Three neutrons in the 0i13/2 shell with pairing and a quadrupole force: bounds on the lowest I = 11/2 level

Three neutrons occupy one j = 13/2 orbit, a finite basis of 14 states, as in the simplest model of ¹⁸⁵Pb on a ¹⁸²Pb core. In MeV,
H = −3 n₀ − 0.82 n₂ − 0.44 n₄ + 0.02 n₆ + 0.41 n₈ + 0.48 n₁₀ − 0.05 n₁₂,
where n_J counts the pairs of angular momentum J = 0, 2, …, 12. The pair energies are those of a quadrupole–quadrupole attraction, rounded, with a further 2 MeV of attraction for J = 0. Bound E, the lowest of the two levels with total spin I = 11/2.

Bounds are rounded outwards (lower ones down, upper ones up), and the certificate's collected terms down. Gaps and percentages come from the printed numbers.

⟨H⟩ depends only on the mean n_J ≥ 0, so minimizing it under any conditions that every state obeys bounds E from below. There are 3·2/2 = 3 pairs, so E ≥ 3·(−3) = −9. Written as a sum over pairs, I² fixes X = 6 n₂ + 20 n₄ + 42 n₆ + 72 n₈ + 110 n₁₀ + 156 n₁₂ at I(I + 1) + 3·1·j(j + 1) = 143/4 + 585/4 = 182. These sum rules give −5.559, at n₀ = 11/6 and n₁₂ = 7/6.

The square of the rank-k multipole operator (k = 2, …, 13) can't be negative. Recoupled into pairs, it is G_k = 3 + 2 Σ R_k(J) n_J ≥ 0, with R_k(J) = −14{13/2 13/2 J; 13/2 13/2 k} (a 6j symbol). With v particles unpaired (the seniority), the quasi-spin Casimir gives n₀ = (3 − v)(13 − v)/28. Only v = 3 occurs here, so n₀ = 0.

Of these 13 inequalities the minimum violates seven. Each step imposes the violated one that raises the bound most. Only the closest runners-up are named, and bounds come from the unrounded minima.
1. Imposing n₀ ≤ 0 gives E ≥ −1.619, at n₂ = 143/75 and n₁₂ = 82/75. In its place, G₃ (which was −1.5) would give −4.213, G₅ (which was −1.6) would give −4.318 and G₁₃ (which was −0.67) would give −4.478.
2. G₃ = 3 − (48620 n₀ + 31603 n₂ + 2105 n₄ − 19994 n₆ − 16654 n₈ + 10725 n₁₀ + 17303 n₁₂)/24310 is −0.257 there. Imposing G₃ ≥ 0 gives E ≥ −1.550, at n₂ ≈ 1.706, n₄ ≈ 0.2217 and n₁₂ ≈ 1.073.
Now all 13 hold. For a certificate, subtract the conditions with rounded multipliers, collect terms, and give all 3 pairs the lowest coefficient:
H ≥ H − 2 (−n₀) − 0.27 G₃ − 0.0041 (X − 182)
≥ −0.0638 − 0.4600 n₀ − 0.4936 n₂ − 0.4987 n₄ − 0.3743 n₆ − 0.0702 n₈ + 0.1481 n₁₀ − 0.4975 n₁₂
≥ −0.0638 − 3·0.4987 ≥ −1.560. The unrounded certificate, which isn't printed, proves the stronger −1.550.
Leaving out one group at a time, the linear program falls to −3.985 without seniority and to −1.619 without the odd-rank G_k, and can spare the even-rank G_k.

Trial states in this sector bound E from above. The best I = 11/2 vector in 16 determinants (10 ms), with n_J ≈ 0, 1.15, 0.76, 0.09, 0.003, 0.0007, 1.00, gives E ≤ −1.322. (A state of greatest G₂ does as well, to three decimals.) The best vector's excess of 0.238 MeV over −1.560 comes from the certificate's terms (multiplier times value in the unrounded state), led by 0.27·0.806 for G₃ (91%), 0.1244·0.0897 for n₆ (5%) and 0.0051·1.15 for n₂ (2%).

For O of the form a†a†a† (T1) or a†a†a (T2), the three-body terms of O†O + OO† ≥ 0 cancel, which leaves 34 matrix conditions on the n_J, of size ≤ 7. Step 2 violates seven, above all T2 at rank 19/2. That one implies −65 n₀ − 53 n₂ + 76 n₄ + 124 n₆ + 96 n₈ + 56 n₁₀ + 30 n₁₂ ≥ 0, where step 2 has −41, and this cut alone gives −1.445. With all 34, a minimum (uncertified) has n_J ≈ 0.00, 1.35, 0.61, 0.00, 0.00, 0.00, 1.04.
conditions | E ≥ | gap | time
sum rules | −5.559 | 122% | <1 ms
linear program | −1.550 | 6.6% | 1 ms
+ T1 | −1.550 | 6.6% | 20 ms
+ T2 | −1.431 | 3.1% | 50 ms
Gaps to the upper bound are shares of the 3.48 MeV spread of the pair energies. So −1.431 ≤ E ≤ −1.322 MeV, with the lower bound from the T2 row, whose own certificate isn't printed.

Nearby spins have these numbers of levels, two lower bounds and upper bound.
I | levels | linear program | + T1, T2 | E ≤
3/2 | 1 | −1.69 | −1.45 | 0.38
5/2 | 1 | −1.67 | −1.47 | 0.29
7/2 | 1 | −1.64 | −1.51 | −0.14
9/2 | 2 | −1.60 | −1.47 | −0.10
11/2 | 2 | −1.55 | −1.44 | −1.32
13/2 | 2 | −3.19 | −3.11 | −2.50
15/2 | 2 | −1.44 | −1.33 | −0.72
17/2 | 2 | −1.37 | −1.26 | −0.46
The ground state lies at or below −2.50. Run on all 15 possible spins, listed or not, the linear program proves that it has I = 13/2, the least bound among the rest being −1.69 at I = 3/2.